Is there a gap in a qubit chain with the moves 0001 ↔ 1000 and 0110 ↔ 1001?

Each site of an infinite chain has the states |0⟩, |1⟩, and H = Σhᵢ, where hᵢ acts on 4 consecutive sites as P₁ + P₂, with orthogonal projectors on
P₁: |0001⟩ − 3|1000⟩
P₂: |0110⟩ − |1001⟩
Bound Δ, the infimum of the positive spectrum over all finite defects and domain walls between zero-energy states.

Lower bounds on the levels εₘ are rounded down.

The moves conserve the count N(1). Up to period 3, the repeating patterns on which no term acts are 0, 1 and 01.

On 5 sites, h₁+h₂ splits the strings on which it acts into connected classes:
00001 01000 (and 5 more with this spectrum): [[1,−3], [−3,9]]/10, eigenvalues 0, 1
00011 10001 11000: [[1,−3,0], [−3,10,−3], [0,−3,9]]/10, eigenvalues 0, 7/10, 13/10

On 7 sites, h₁+h₂+h₃+h₄ has these lowest classes:
0000011 0010001 0011000 0100100: [[1,−3,0,0], [−3,10,−3,0], [0,−3,14,−5], [0,0,−5,5]]/10, characteristic polynomial x(x − 1)(50x² − 100x + 23), eigenvalues 0, (10 − 3√6)/10, 1, (10 + 3√6)/10
the 9 strings connected to 0000111: eigenvalues 0, 0.0176, 0.439, 0.626, 0.852, …
0001011 1000011 1010001 1011000 1100100: [[1,−3,0,0,0], [−3,10,−3,0,0], [0,−3,10,−3,0], [0,0,−3,14,−5], [0,0,0,−5,5]]/10, characteristic polynomial x(2000x⁴ − 8000x³ + 10740x² − 5480x + 821), eigenvalues 0, 0.253, 0.730, 1.27, 1.75
0001111 1000111 1100011 1110001 1111000: [[1,−3,0,0,0], [−3,10,−3,0,0], [0,−3,10,−3,0], [0,0,−3,10,−3], [0,0,0,−3,9]]/10, characteristic polynomial x(100x² − 170x + 61)(100x² − 230x + 121), eigenvalues 0, (17 − 3√5)/20, (23 − 3√5)/20, (17 + 3√5)/20, (23 + 3√5)/20
0010110 0011001 0100101 (and 8 more with this spectrum): [[1,−1,0], [−1,2,−1], [0,−1,1]]/2, eigenvalues 0, 1/2, 3/2

Lower bounds. Let εₘ be the least nonzero level of m consecutive terms with open ends. Terms more than 3 apart commute, so their products are ≥ 0, and ‖h‖ ≤ 1. Squaring the block and adding its translates, as Knabe did, then gives Δ ≥ (mεₘ − 3²)/(m − 3), which no length below makes positive. A semidefinite program also looks for a γ for which H² − γH splits into positive m-term pieces and positive distant products, so Δ ≥ γ.
m | largest matrix | εₘ ≥ | in the class of | unknowns in the program | γ | seconds
4 | 9 | 0.0176 | 0000111 | 36 | fails (≈ −0.97) | 0.07
5 | 14 | 0.00189 | 00010111 | 137 | fails (≈ −0.69) | 0.2
6 | 23 | 0.000198 | 000110111 | 496 | fails (≈ −0.18) | 0.4
7 | 45 | 0.00002 | 0000111111 | – | not run | 0.1
8 | 80 | 0.000002 | 00010111111 | – | not run | 0.2
9 | 147 | 0.0000002 | 000110111111 | – | not run | 0.4

Upper bounds. H maps a finite defect in such patterns only to other shapes and positions of it, and any positive level among these is at least Δ (z is the Bloch phase per step, tried at ±1). A search of dozens of defects for low levels gave these examples:
- …111 00 111… and …111 0110 111… form a closed class, which stays in place. On it 2H = [[1,−1], [−1,1]]. Here there is 1 zero mode, and the next level is 1.
- …000 1 000… only hops, in steps of 3. On it 10H = 10 − 3z − 3z⁻¹. At z = 1 this is 2/5.
- …0101 10 0101… only hops, in steps of 2. On it 2H = 2 − z − z⁻¹. Its rank is 0 at z = 1 but 1 at z = −1. So a band rises continuously from zero, as about 2.0 times the squared change in wave number.

Hence Δ = 0, and no block of any length could give a positive bound.